One qubit and two modes with rotating-wave and anisotropic coupling

With Pauli matrices X, Y, Z and untruncated oscillators a and b, in units of a's quantum,
H = 0.5Z + a†a + 0.5b†b + [(0.6X − 0.6iY)a† + h.c.] + [(0.4X + 0.2iY)b† + h.c.].
Bound the ground energy E from below, by sums of squares and by constraints on the ground state's moments.

Bounds are rounded outwards (lower ones down, upper ones up). Gaps and percentages come from the printed numbers, unless stated otherwise.

H is real and commutes with Z(−1)^(a†a + b†b). A Ritz state with up to 12 quanta gives E ≤ −0.9056911, which is S ≈ 0.406 below the uncoupled level at −0.500. Dropping the squares A†A with A = 0.6X − 0.6iY + a and 0.5A†A with A = 0.8X + 0.4iY + b leaves −1.12 + 0.1Z, so E ≥ −1.2200, a gap of 0.77 S.

Any other squares A†A may be dropped too, if what remains acts on the qubit alone. Letting A combine a, a†, b, b† and qubit operators of the same symmetry gives −1.1238, closing 31% of that gap. Further terms in A, the best pair first:
Zb and Zb†: −0.9309, 92% closed (in their place, the pair with Za would reach about −0.9360).
Za and Za†: −0.9277, 93% closed.

Pruned and rounded, such a certificate is H = R + Σ Qᵢⱼvᵢ†vⱼ, with Q positive semidefinite and given by its lower triangle:
v = (X, iY, a, a†, Zb, Zb†),
Q = [0.37; −0.25, 0.462; 0.566, −0.487, 0.932; 0.034, 0.113, 0, 0.068; 0.086, 0.3, 0.001, 0.176, 0.461; −0.114, 0.1, −0.176, −0.001, 0, 0.039].
Expanding reproduces H's terms with oscillators, here up to adjoints:
Xa: 0.566 + 0.034 = 0.6
iYa: 0.487 + 0.113 = 0.6
Xb: 0.3 + 0.1 = 0.4
iYb: −0.086 − 0.114 = −0.2
a†a: 0.932 + 0.068 = 1
b†b: 0.461 + 0.039 = 0.5
Zab: −0.176 + 0.176 = 0
Zb†a: 0.001 − 0.001 = 0
What remains is R = −0.939, so E ≥ −0.939. This short version closes 89% of the first gap.

Allowing every A that is linear in the oscillators is the same as minimizing ⟨H⟩ over moments of degree 2 with all ⟨A†A⟩ ≥ 0, and gives −0.9277. An eigenstate also has ⟨[H, O]⟩ = 0, which that optimum violates. Of the most violated cases, these four gain most, with shares from unrounded bounds:
[H, Xa] = −0.6 − 0.6Z − Xa + iYa + 1.2(Za² − Za†a) − 0.4(Zab − Zb†a) has the mean 0.077. Imposed alone, it closes 6.5% of what is left.
[H, Xb] = −0.4 + 0.2Z − 0.5Xb + iYb + 1.2(Zab − Za†b) − 0.4(Zb² − Zb†b) has the mean 0.054. Imposed alone, it closes 3.9% of what is left.
[H, iYa] = −0.6 − 0.6Z + Xa − iYa − 1.2(Za² + Za†a) − 0.8(Zab + Zb†a) has the mean 0.050. Imposed alone, it closes 1.6% of what is left.
[H, iYb] = 0.2 − 0.4Z + Xb − 0.5iYb − 1.2(Zab + Za†b) − 0.8(Zb² + Zb†b) has the mean −0.0042. Imposed alone, it closes under 1% of what is left.
A ground state has ⟨O†[H, O]⟩ ≥ 0 as well, since O cannot lower its energy. The cases that limit the fourth moments are
O = a²: ⟨1.2Xa†²a − 1.2iYa†²a + 2a†²a²⟩ ≤ 0.
O = ab: ⟨0.4Xa†b†a + 0.2iYa†b†a + 0.6Xa†b†b − 0.6iYa†b†b + 1.5a†b†ab⟩ ≤ 0.
O = b²: ⟨0.8Xb†²b + 0.4iYb†²b + b†²b²⟩ ≤ 0.

In the table O runs over the products whose commutator fits the degree, and ⟨Oᵢ†[H, Oⱼ]⟩ is a positive matrix.
constraints | moments | lower bound | gap/S | time
degree 2: squares | 17 | −0.9277 | 0.054 | 10 ms
and [H, O] | 17 | −0.9151 | 0.023 | 10 ms
and O†[H, O] | 17 | −0.9151 | 0.023 | 20 ms
degree 4: squares alone | 75 | −0.9277 | 0.054 | 50 ms
and O†[H, O] for O = a², ab, b² | 75 | −0.9068 | 0.0027 | 40 ms
and [H, O] | 75 | −0.90624 | 0.0014 | 40 ms
and O†[H, O] | 75 | −0.9056990 | 1.9e-5 | 80 ms
Squares of degree 4 alone gain nothing, as their quartic terms cannot cancel. The solver's residuals are bounded with the ground state's ‖aᵏψ‖ ≤ 1.2ᵏ and ‖bᵏψ‖ ≤ 1.2ᵏ, which follow from taking those powers for O. Maximizing ⟨H⟩ under the last row's constraints gives E ≤ −0.888 with no trial state.

With ⟨H⟩ held below the Ritz bound, the sixth row encloses these moments of the equal mixture of ground states:
moment | first row's optimum (uncertified) | proved
⟨Z⟩ | −0.401 | [−0.45, −0.43]
⟨Xa⟩ | −0.339 | [−0.32, −0.29]
⟨iYa⟩ | −0.169 | [−0.136, −0.126]
⟨Xb⟩ | −0.664 | [−0.635, −0.625]
⟨iYb⟩ | 0.324 | [0.29, 0.32]
⟨a²⟩ | 0.102 | [0.102, 0.108]
⟨a†a⟩ | 0.243 | [0.19, 0.21]
⟨b†b⟩ | 0.599 | [0.52, 0.54]